The total spin of the ground state of a Heisenberg magnet on a graph of eight sites and eight bonds

Site i has spin sᵢ and spin vector Sᵢ (ħ = 1). How large can the total spin of a ground state be, and how much does a larger spin cost?
  (a) H = 3S₁·S₂ + 2S₂·S₃ + 3S₃·S₄ + 3S₃·S₅ + 2S₃·S₆ + S₄·S₇ + S₅·S₇ + 3S₆·S₈, with all spins 1/2
  (b) H = 4S₁·S₂ + 4S₂·S₃ + 4S₃·S₄ + 4S₃·S₅ + S₃·S₆ + 3S₄·S₇ + 3S₅·S₇ + 3S₆·S₈, with all spins 1/2
  (c) H = 3S₁·S₂ + 3S₂·S₃ + 2S₃·S₄ + 2S₃·S₅ + 3S₃·S₆ + S₄·S₇ + S₅·S₇ + 3S₆·S₈, with all spins 1/2

Bounds are rounded outwards (lower ones down, upper ones up). Percentages come from the rounded numbers as printed.

(a) First take the state with
  S₄ + S₅ (spin 1) and S₃ + S₇ (spin 1) coupled to spin 0, with scalar product −2
  the singlets S₁·S₂ = S₆·S₈ = −3/4
In a group of sites at its largest spin p, Sᵢ acts as sᵢ/p times the group's spin, and an inner bond gives sᵢsⱼ. A bond between separate factors of the state gives ⟨Sᵢᶻ⟩⟨Sⱼᶻ⟩. This gives ⟨H⟩ = 3·(−3/4) + 3·(−1/2) + 3·(−1/2) − 1/2 − 1/2 + 3·(−3/4) = −17/2 = −8.5.

If the spins of two groups of sites add up to p ≥ q, the scalar product of their spin vectors is at least −q(p + 1). Two groups of sites whose spins add up to p and q have, at total spin S, a scalar product of at least [S(S+1) − p(p+1) − q(q+1)]/2. When a block's field μ equals one of its allowed values of S, S(S+1)/2 − μS is least there. A multiplet of spin 2 or more has a member with Σᵢ Sᵢᶻ ≥ 2. On it, write H as the sum of the left sides in
  −S₇ᶻ ≥ −1/2
  3[S₁·S₂ − (S₁ + S₂)ᶻ] ≥ 3[(2 − 2·(3/4))/2 − 1] = −9/4
  3[S₆·S₈ − (S₆ + S₈)ᶻ] ≥ −9/4
  (2/3)S₃·(S₂ + S₆) ≥ −(2/3)·(1/2)·2 = −2/3
  (2/3)[S₃·(S₄ + S₅) − (3/2)(S₃ + S₄ + S₅)ᶻ] ≥ (2/3)[(15/4 − 3/4 − 2)/2 − 9/4] = −7/6
  (4/3)S₃·(S₂ + S₄ + S₅ + S₆) ≥ −(4/3)·(1/2)·3 = −2
  (S₃ + S₇)·(S₄ + S₅) − 2(S₃ + S₄ + S₅ + S₇)ᶻ ≥ (6 − 2·2)/2 − 4 = −3
  3Σᵢ Sᵢᶻ ≥ 6
The shared terms add up: −1 − 1·2 + 3 = 0 for S₇ᶻ; −3 + 3 = 0 for S₁ᶻ, S₂ᶻ, S₆ᶻ, S₈ᶻ; 2/3 + 4/3 = 2 for S₂·S₃, S₃·S₆; 2/3 + 4/3 + 1 = 3 for S₃·S₄, S₃·S₅; −(2/3)·(3/2) − 1·2 + 3 = 0 for S₃ᶻ, S₄ᶻ, S₅ᶻ. So its energy is at least −35/6 ≥ −5.8334.

Every ground state therefore has spin at most 1, and reaching spin 2 costs at least −35/6 + 17/2 = 8/3 ≥ 2.6666. Numerically (uncertified) the two energies are −8.758 and −4.957, so that is 70% of the true cost.

(b) First take 2a + 2b − c, where a = (1,2)(3,4)(5,7)(6,8), b = (1,2)(3,5)(4,7)(6,8), c = (1,4)(2,3)(5,7)(6,8) are products of singlets (↑↓ − ↓↑)/√2. Between two of them, Sᵢ·Sⱼ is −3/4 or 3/4 times the overlap if their bonds link i to j in an odd or even number of steps, and otherwise 0. So
  ⟨a|H|a⟩ = (3/4)(−4 − 4 − 3 − 3) = −21/2
  ⟨a|b⟩ = 1/2, ⟨a|H|b⟩ = (3/8)(−4 − 4 − 4 − 3 − 3 − 3) = −63/8
  ⟨a|c⟩ = −1/2, ⟨a|H|c⟩ = (−3/8)(−4 − 4 − 4 − 3 − 3) = 27/4
  ⟨b|H|b⟩ = (3/4)(−4 − 4 − 3 − 3) = −21/2
  ⟨b|c⟩ = −1/4, ⟨b|H|c⟩ = (−3/16)(−4 − 4 − 4 − 4 − 3 − 3 − 3) = 75/16
  ⟨c|H|c⟩ = (3/4)(−4 − 3 − 3) = −15/2
and ⟨H⟩ = [4·(−21/2) + 8·(−63/8) − 4·(27/4) + 4·(−21/2) − 4·(75/16) − 15/2]/[4 + 8·(1/2) − 4·(−1/2) + 4 − 4·(−1/4) + 1] = −801/64 ≤ −12.5156.

A multiplet of spin 1 or more has a member with Σᵢ Sᵢᶻ ≥ 1. On it, write H as the sum of the left sides in
  2[S₁·S₂ − (S₁ + S₂)ᶻ] ≥ 2[(2 − 2·(3/4))/2 − 1] = −3/2
  S₆·S₈ ≥ −(1/2)·(3/2) = −3/4
  2[S₆·S₈ − (S₆ + S₈)ᶻ] ≥ −3/2
  2S₂·(S₁ + S₃) ≥ −2·(1/2)·2 = −2
  S₃·(S₂ + S₄ + S₅) ≥ −(1/2)·(5/2) = −5/4
  S₃·(S₂ + S₄ + S₅ + S₆) ≥ −(1/2)·3 = −3/2
  S₇·(S₄ + S₅) ≥ −(1/2)·2 = −1
  2[(S₃ + S₇)·(S₄ + S₅) − (S₃ + S₄ + S₅ + S₇)ᶻ] ≥ 2[(2 − 2·2)/2 − 1] = −4
  2Σᵢ Sᵢᶻ ≥ 2
Here 2 + 2 = 4 for S₁·S₂; −2 + 2 = 0 for S₁ᶻ, S₂ᶻ, S₆ᶻ, S₈ᶻ, S₃ᶻ, S₇ᶻ, S₄ᶻ, S₅ᶻ; 1 + 2 = 3 for S₆·S₈, S₄·S₇, S₅·S₇; 2 + 1 + 1 = 4 for S₂·S₃; 1 + 1 + 2 = 4 for S₃·S₄, S₃·S₅. So its energy is at least −23/2 = −11.5.

Every ground state therefore has spin 0, and reaching spin 1 costs at least −23/2 + 801/64 = 65/64 ≥ 1.0156. Numerically the two energies are −12.680 and −10.031, so that is 38% of the true cost.

(c) First take 5a + 4b + 3c − 3d, where a = (1,2)(3,4)(5,7)(6,8), b = (1,2)(3,5)(4,7)(6,8), c = (1,2)(3,6)(4,7)(5,8), d = (1,5)(2,3)(4,7)(6,8). So
  ⟨a|H|a⟩ = (3/4)(−3 − 2 − 1 − 3) = −27/4
  ⟨a|b⟩ = 1/2, ⟨a|H|b⟩ = (3/8)(−3 − 2 − 2 − 1 − 1 − 3) = −9/2
  ⟨a|c⟩ = 1/4, ⟨a|H|c⟩ = (3/16)(−3 − 2 − 2 − 3 − 1 − 1 − 3) = −45/16
  ⟨a|d⟩ = −1/4, ⟨a|H|d⟩ = (−3/16)(−3 − 3 − 2 − 2 − 1 − 1 − 3) = 45/16
  ⟨b|H|b⟩ = (3/4)(−3 − 2 − 1 − 3) = −27/4
  ⟨b|c⟩ = 1/2, ⟨b|H|c⟩ = (3/8)(−3 − 2 − 3 − 1 − 3) = −9/2
  ⟨b|d⟩ = −1/2, ⟨b|H|d⟩ = (−3/8)(−3 − 3 − 2 − 1 − 3) = 9/2
  ⟨c|H|c⟩ = (3/4)(−3 − 3 − 1) = −21/4
  ⟨c|d⟩ = −1/4, ⟨c|H|d⟩ = (−3/16)(−3 − 3 − 2 − 3 − 1 − 3) = 45/16
  ⟨d|H|d⟩ = (3/4)(−3 − 1 − 3) = −21/4
and ⟨H⟩ = [25·(−27/4) + 40·(−9/2) + 30·(−45/16) − 30·(45/16) + 16·(−27/4) + 24·(−9/2) − 24·(9/2) + 9·(−21/4) − 18·(45/16) + 9·(−21/4)]/[25 + 40·(1/2) + 30·(1/4) − 30·(−1/4) + 16 + 24·(1/2) − 24·(−1/2) + 9 − 18·(−1/4) + 9] = −7893/980 ≤ −8.0540.

A multiplet of spin 1 or more has a member with Σᵢ Sᵢᶻ ≥ 1. On it, write H as the sum of the left sides in
  S₁·S₂ − (S₁ + S₂)ᶻ ≥ (2 − 2·(3/4))/2 − 1 = −3/4
  S₆·S₈ − (S₆ + S₈)ᶻ ≥ −3/4
  2S₂·(S₁ + S₃) ≥ −2
  S₃·(S₂ + S₄ + S₅ + S₆) ≥ −3/2
  2S₆·(S₃ + S₈) ≥ −2
  (S₃ + S₇)·(S₄ + S₅) − (S₃ + S₄ + S₅ + S₇)ᶻ ≥ (2 − 2·2)/2 − 1 = −2
  Σᵢ Sᵢᶻ ≥ 1
Here 1 + 2 = 3 for S₁·S₂, S₆·S₈, S₃·S₆; −1 + 1 = 0 for S₁ᶻ, S₂ᶻ, S₆ᶻ, S₈ᶻ, S₃ᶻ, S₇ᶻ, S₄ᶻ, S₅ᶻ; 2 + 1 = 3 for S₂·S₃; 1 + 1 = 2 for S₃·S₄, S₃·S₅. So its energy is at least −8.

Every ground state therefore has spin 0, and reaching spin 1 costs at least −8 + 7893/980 = 53/980 ≥ 0.0540. Numerically the two energies are −8.236 and −7.172, so that is 5.1% of the true cost.